Band minimum with Raman-type spin–orbit coupling, in a rectangular lattice with plane group p2mm

A spin-½ particle in the infinite plane has H = p² + 0.8 p₁σy + 0.05 σz + V, where p₁ and p₂ are the components of −i∇ along ∇x and across it (on the side of ∇y), and

V = 0.3 C₁ + 0.3 C₂ + 0.4 C₃
C₁ = cos y
C₂ = cos x
C₃ = cos x cos y

The coordinates are the phases bᵢ·r of the cell's reciprocal basis, so ∇² = ∂x² + 0.5∂y², with energies in units of ħ²b₁²/2m. Reciprocal vectors G = (h, j) have integer entries, and |G|² = h² + 0.5j². Bound its least energy E₁ over all Bloch vectors.

Bounds are rounded outwards (lower ones down, upper ones up), and squared distances are rounded up. Percentages come from the printed numbers.

Term by term V ≥ −(0.3×1 + 0.3×1 + 0.4×1) = −1, and subdividing the cell proves V ≥ v = −0.401. First bound E₀, the least energy of p² + V, whose eigenfunction is positive and so fully symmetric.

function | t = p² | mean square
f₁ = 1 | 0 | 1
f₂ = cos y | 0.5 | 1/2
f₃ = cos x | 1 | 1/2
f₄ = cos x cos y | 1.5 | 1/4
f₅ = cos 2y | 2 | 1/2
f₆ = cos x cos 2y | 3 | 1/4

C₁f₁ = f₂
C₂f₁ = f₃
C₃f₁ = f₄
Vf₁ = 0.3 f₂ + 0.3 f₃ + 0.4 f₄
C₁f₂ = (1/2) f₁ + (1/2) f₅
C₂f₂ = f₄
C₃f₂ = (1/2) f₃ + (1/2) f₆
Vf₂ = 0.15 f₁ + 0.2 f₃ + 0.3 f₄ + 0.15 f₅ + 0.2 f₆

Orthogonal to f₁ and f₂, p² + V ≥ t + v ≥ 1 − 0.401 = 0.599. So E = −0.123 is a lower bound if the Schur complement of p² + V − E on f₁ and f₂ is nonnegative. Each other function lowers that by at most the product of its couplings over t + v − E, which leaves [[a, b], [b, c]], with
a = 0.123 − 0.045/0.722 − 0.04/1.222 ≥ 0.0279
c = 0.3115 − 0.02/0.722 − 0.0225/1.222 − 0.01125/1.722 − 0.01/2.722 ≥ 0.2551
|b| = |0.15 − 0.03/0.722 − 0.03/1.222| ≤ 0.0839
As a > 0 and ac ≥ b², E₀ ≥ −0.123. From above, f₁ + u f₂ has energy (0.3 u + 0.25 u²)/(1 + 0.5 u²), and u = −0.52 gives E₀ ≤ −0.077. More functions give −0.1039 ≤ E₀ ≤ −0.1038.

Without V the least energy is min [p² − √(0.64 p² + 0.0025)] = −1049/6400, so E₁ ≥ −0.565. Multiplying the minimizing spinor plane wave by that eigenfunction gives E₁ ≤ E₀ − 1049/6400 ≤ −0.267. Completing squares, H = (p₁ + 0.4σy)² + p₂² − 0.16 + 0.05σz + V. A gauge field, even a matrix one, can't bring the kinetic energy below that of the spinor's modulus, so this diamagnetic inequality gives E₁ ≥ E₀ − 0.16 − 0.05 ≥ −0.314. Or give a share s of p² to the spin terms and the rest to V, and add the two parts' least energies. These rows include the best of s = 0.1, 0.2, …, 0.9:

s | spin part ≥ | lattice part ≥ | E₁ ≥
0.6 | −0.270 | −0.162 | −0.432
0.8 | −0.204 | −0.199 | −0.403

V's symmetries, with the spin turned to match and time reversed for each reflection, leave 1/4 of the zone, a quadrilateral with corners Γ = (0, 0), Y = (0, 1/2), X = (1/2, 0) and S = (1/2, 1/2). Keep 86 spinor waves, and use H ≥ p² − 0.8 |p| − 0.451 on the rest, with |p| ≥ |G| − max |k|, in a Schur complement at energy 0.4, to get a lower matrix. Cut the domain into cells, and let μ be the lower matrix's least eigenvalue at k, which is at most the lowest band there. For any point c, μ − |k − c|² is concave in k, so its least value at the corners bounds the whole cell. With rounded entries, eight triangles give E₁ ≥ −0.276:

corners | μ there | c | squared distance to c | least difference
Γ, Y, (1/4, 1/4) | −0.171, −0.106, −0.229 | (0.2, 0.2) | 0.060, 0.085, 0.004 | −0.233
Γ, (1/4, 0), (1/4, 1/4) | −0.171, −0.251, −0.229 | (0.25, 0.04) | 0.064, 0.001, 0.023 | −0.252
(1/4, 0), (3/8, 0), (3/8, 1/8) | −0.251, −0.269, −0.264 | (0.38, 0.02) | 0.018, 0.001, 0.006 | −0.270
(1/4, 0), (3/8, 1/8), (1/4, 1/4) | −0.251, −0.264, −0.229 | (0.35, 0.1) | 0.015, 0.001, 0.022 | −0.266
(1/4, 1/4), Y, S | −0.229, −0.106, −0.210 | (0.35, 0.35) | 0.015, 0.134, 0.034 | −0.244
(1/4, 1/4), X, (1/2, 1/4) | −0.229, −0.266, −0.244 | (0.42, 0.08) | 0.044, 0.010, 0.021 | −0.276
(1/4, 1/4), (1/2, 1/4), S | −0.229, −0.244, −0.210 | (0.4, 0.25) | 0.023, 0.010, 0.042 | −0.254
(3/8, 0), X, (3/8, 1/8) | −0.269, −0.266, −0.264 | (0.43, 0.02) | 0.004, 0.006, 0.009 | −0.273

Ritz's value at about (0.402, 0), found by the bisection below, gives E₁ ≤ −0.269535. The slack is the distance to the best upper bound, as a share of E₀ − E₁ ≈ 0.166. Now bisect the worst cell repeatedly, each half keeping its parent's bound if that is better. Here the corner values and distances aren't rounded.

method | E₁ ≥ | slack | time
diamagnetic | −0.314 | 27% | –
sharing, s = 0.8 | −0.403 | 80% | –
two triangles | −0.300 | 18% | 13 ms
eight triangles | −0.2744 | 2.9% | 73 ms
30 triangles | −0.269541 | 0.0036% | 0.3 s

So −0.269541 ≤ E₁ ≤ −0.269535. At Γ the band is at least −0.171, so the minimum isn't there. The spin terms gain between 1.01 and 1.02 times what they do without V. At other couplings:

spin–orbit terms times | E₀ − E₁ | without V | a near-best k
0.5 | [0.056, 0.057] | 0.056 | (0.15, 0)
1 | [0.165, 0.166] | 0.164 | (0.40, 0)
1.5 | [0.362, 0.363] | 0.362 | (0.41, 0)